Order of two Bloch levels at k = (0, 0, 3/2) in a rhombohedral lattice with space group R3̄

A particle in the infinite continuum has H = −∇² + V, with

V = −0.3 C₁ + 0.3 C₂
C₁ = cos(x + 4z) + cos(y − 4z) + cos(x − y − 4z)
C₂ = cos(2x − y + 3z) + cos(x − 2y − 3z) + cos(x + y − 3z)

The coordinates are the phases bᵢ·r of the conventional cell's reciprocal basis, so ∇² = ∂x² + ∂x∂y + ∂y² + 0.1∂z², with energies in units of ħ²b₁²/2m. Reciprocal vectors G = (h, j, l) have integer entries with j + l − h divisible by 3, and |G|² = h² + hj + j² + 0.1l².

At Bloch vector k = (0, 0, 3/2), sector A is even under (x, y, z) → (y, −x + y, −z). Sector B is odd under (y, −x + y, −z). Bound their lowest levels, E_A and E_B, and Δ = E_B − E_A.

Bounds are rounded outwards (lower ones down, upper ones up). Percentages and bounds on Δ come from the printed numbers.

Term by term, V ≥ v = −(0.3×3 + 0.3×3) = −1.8.

Sector A has symmetrized waves of kinetic energy 0.225, 1.025, 1.625, …, of which 13 are needed.

function | kinetic energy t | mean square
f₁ = cos(3z/2) | 0.225 | 1/2
f₂ = cos(x − z/2) + cos(y + z/2) + cos(x − y + z/2) | 1.025 | 3/2
f₃ = cos(x + 5z/2) + cos(y − 5z/2) + cos(x − y − 5z/2) | 1.625 | 3/2
f₄ = cos(2x − y + 3z/2) + cos(x − 2y − 3z/2) + cos(x + y − 3z/2) | 3.225 | 3/2
f₅ = cos(2x − y − 3z/2) + cos(x − 2y + 3z/2) + cos(x + y + 3z/2) | 3.225 | 3/2
f₆ = cos(2x + z/2) + cos(2y − z/2) + cos(2x − 2y − z/2) | 4.025 | 3/2
f₇ = cos(x + 11z/2) + cos(y − 11z/2) + cos(x − y − 11z/2) | 4.025 | 3/2
f₈ = cos(2x − y + 9z/2) + cos(x − 2y − 9z/2) + cos(x + y − 9z/2) | 5.025 | 3/2
f₉ = cos(x − 13z/2) + cos(y + 13z/2) + cos(x − y + 13z/2) | 5.225 | 3/2
f₁₀ = cos(3x − 2y + z/2) + cos(2x + y − z/2) + cos(x − 3y − z/2) | 7.025 | 3/2
f₁₁ = cos(2x − 11z/2) + cos(2y + 11z/2) + cos(2x − 2y + 11z/2) | 7.025 | 3/2
f₁₂ = cos(2x + 13z/2) + cos(2y − 13z/2) + cos(2x − 2y − 13z/2) | 8.225 | 3/2
f₁₃ = cos(3x − y + 11z/2) + cos(2x − 3y − 11z/2) + cos(x + 2y − 11z/2) | 10.025 | 3/2

C₁f₁ = (1/2) f₃ + (1/2) f₇
C₂f₁ = (1/2) f₄ + (1/2) f₈
Vf₁ = −0.15 f₃ + 0.15 f₄ − 0.15 f₇ + 0.15 f₈
C₁f₃ = (3/2) f₁ + (1/2) f₄ + (1/2) f₅ + f₉ + (1/2) f₁₂
C₂f₃ = (1/2) f₂ + (1/2) f₆ + (1/2) f₇ + (1/2) f₁₀ + (1/2) f₁₁ + (1/2) f₁₃
Vf₃ = −0.45 f₁ + 0.15 f₂ − 0.15 f₄ − 0.15 f₅ + 0.15 f₆ + 0.15 f₇ − 0.3 f₉ + 0.15 f₁₀ + 0.15 f₁₁ − 0.15 f₁₂ + 0.15 f₁₃

So f₁ has energy θ = 0.225, and squared couplings (after normalization) w₃ = 0.15²×3 = 0.0675, w₄ = 0.15²×3 = 0.0675, w₇ = 0.15²×3 = 0.0675 and w₈ = 0.15²×3 = 0.0675. Orthogonal to f₁ and f₃, H ≥ t + v ≥ 1.025 − 1.8 = −0.775. So E = −0.79 is a lower bound if the Schur complement of H − E on f₁ and f₃ is nonnegative. Each other function lowers that by at most the product of its couplings over t + v − E, which leaves 1/2 × [[a, b], [b, c]], with
a = 1.015 − 0.0675/2.215 − 0.0675/3.015 − 0.0675/4.015 ≥ 0.945
c = 7.245 − 0.0675/0.015 − 0.135/2.215 − 0.135/3.015 − 0.27/4.215 − 0.135/6.015 − 0.0675/7.215 − 0.0675/9.015 ≥ 2.535
|b| = |−0.45 + 0.0675/2.215 + 0.0675/3.015| ≤ 0.398
As a > 0 and ac ≥ b², E_A ≥ −0.79. From above, f₁ + u f₃ has energy (0.225 − 0.9 u + 4.875 u²)/(1 + 3 u²), and u = 0.1 gives E_A ≤ 0.18.

Sector B starts at t = 0.225, 1.025, 1.625, …, of which 13 are needed.

function | t | mean square
g₁ = sin(3z/2) | 0.225 | 1/2
g₂ = sin(x − z/2) − sin(y + z/2) − sin(x − y + z/2) | 1.025 | 3/2
g₃ = sin(x + 5z/2) − sin(y − 5z/2) − sin(x − y − 5z/2) | 1.625 | 3/2
g₄ = sin(2x − y + 3z/2) − sin(x − 2y − 3z/2) − sin(x + y − 3z/2) | 3.225 | 3/2
g₅ = sin(2x − y − 3z/2) − sin(x − 2y + 3z/2) − sin(x + y + 3z/2) | 3.225 | 3/2
g₆ = sin(2x + z/2) − sin(2y − z/2) − sin(2x − 2y − z/2) | 4.025 | 3/2
g₇ = sin(x + 11z/2) − sin(y − 11z/2) − sin(x − y − 11z/2) | 4.025 | 3/2
g₈ = sin(2x − y + 9z/2) − sin(x − 2y − 9z/2) − sin(x + y − 9z/2) | 5.025 | 3/2
g₉ = sin(x − 13z/2) − sin(y + 13z/2) − sin(x − y + 13z/2) | 5.225 | 3/2
g₁₀ = sin(3x − 2y + z/2) − sin(2x + y − z/2) − sin(x − 3y − z/2) | 7.025 | 3/2
g₁₁ = sin(2x − 11z/2) − sin(2y + 11z/2) − sin(2x − 2y + 11z/2) | 7.025 | 3/2
g₁₂ = sin(2x + 13z/2) − sin(2y − 13z/2) − sin(2x − 2y − 13z/2) | 8.225 | 3/2
g₁₃ = sin(3x − y + 11z/2) − sin(2x − 3y − 11z/2) − sin(x + 2y − 11z/2) | 10.025 | 3/2

C₁g₁ = −(1/2) g₃ + (1/2) g₇
C₂g₁ = −(1/2) g₄ + (1/2) g₈
Vg₁ = 0.15 g₃ − 0.15 g₄ − 0.15 g₇ + 0.15 g₈
C₁g₃ = −(3/2) g₁ − (1/2) g₄ + (1/2) g₅ − g₉ + (1/2) g₁₂
C₂g₃ = (1/2) g₂ − (1/2) g₆ + (1/2) g₇ − (1/2) g₁₀ − (1/2) g₁₁ + (1/2) g₁₃
Vg₃ = 0.45 g₁ + 0.15 g₂ + 0.15 g₄ − 0.15 g₅ − 0.15 g₆ + 0.15 g₇ + 0.3 g₉ − 0.15 g₁₀ − 0.15 g₁₁ − 0.15 g₁₂ + 0.15 g₁₃

Here θ = 0.225, and w₃ = 0.15²×3 = 0.0675, w₄ = 0.15²×3 = 0.0675, w₇ = 0.15²×3 = 0.0675 and w₈ = 0.15²×3 = 0.0675. Keeping g₁ and g₃, with E = −0.79 below 1.025 − 1.8:
a = 1.015 − 0.0675/2.215 − 0.0675/3.015 − 0.0675/4.015 ≥ 0.945
c = 7.245 − 0.0675/0.015 − 0.135/2.215 − 0.135/3.015 − 0.27/4.215 − 0.135/6.015 − 0.0675/7.215 − 0.0675/9.015 ≥ 2.535
|b| = |0.45 + 0.0675/2.215 + 0.0675/3.015| ≤ 0.503
As a > 0 and ac ≥ b², E_B ≥ −0.79. From above, g₁ + u g₃ has energy (0.225 + 0.9 u + 4.875 u²)/(1 + 3 u²), and u = −0.1 gives E_B ≤ 0.18.

So far −0.97 ≤ Δ ≤ 0.97, which leaves the order open. Now let P project on a sector's n functions of least kinetic energy, listed above or not. Ritz's upper bound ignores the rest. Schur's lower bound keeps the couplings to them, but lowers V to −1.8 among them. Aronszajn's lowers W = V + 1.8 ≥ 0 to WP(PWP)⁻¹PW, and also bounds the second level, which Temple's inequality needs.

sector | n | Ritz (upper) | Schur | Aronszajn | Temple | (upper − best lower)/splitting | time
A | 1 | 0.23 | −0.78 | −0.78 | no bound | 4880% | 4 ms
A | 3 | 0.178 | 0.086 | 0.092 | −125.324 | 416% | 4 ms
A | 7 | 0.161 | 0.113 | 0.114 | −0.014 | 227% | 4 ms
A | 18 | 0.13253 | 0.13191 | 0.13192 | 0.12648 | 2.9% | 5 ms
A | 42 | 0.132075 | 0.132035 | 0.132035 | 0.131428 | 0.19% | 8 ms
A | 95 | 0.13204054 | 0.13204047 | 0.13204048 | 0.13203874 | 0.00029% | 22 ms
B | 1 | 0.23 | −0.78 | −0.78 | no bound | 4880% | 3 ms
B | 3 | 0.18 | 0.03 | 0.06 | no bound | 580% | 4 ms
B | 7 | 0.152 | 0.084 | 0.088 | −0.139 | 309% | 4 ms
B | 18 | 0.1123 | 0.1111 | 0.1111 | 0.0996 | 5.8% | 5 ms
B | 42 | 0.111402 | 0.111338 | 0.111339 | 0.110170 | 0.30% | 9 ms
B | 95 | 0.11134583 | 0.11134568 | 0.11134568 | 0.11134106 | 0.00072% | 24 ms

Hence −0.02069486 ≤ Δ ≤ −0.02069465, and B is lower. Among all the levels at this k (uncertified), E_A is band 2 and E_B is band 1.

First-order perturbation theory gives Δ = 0, missing the splitting. Second order gives 0.225 − 0.0675/1.4 − 0.0675/3 − 0.0675/3.8 − 0.0675/4.8 ≈ 0.1225 for A, which is provably too low, by about 46% of |Δ|. For B it gives 0.225 − 0.0675/1.4 − 0.0675/3 − 0.0675/3.8 − 0.0675/4.8 ≈ 0.1225, which is provably too high, by about 54% of |Δ|.

Against E_B ≈ 0.1113, at n = 7 the Ritz value, 0.1511, is 0.0398 too high and the Schur bound, 0.0841, is 0.0272 too low. The omitted part of the state has mean kinetic energy 4.4 and mean potential −0.1 (uncertified), where the bound assumes −1.8. Giving every omitted function the least of their kinetic energies, 4.025, makes the Schur bound 0.0708, which multiplies its error by 1.5.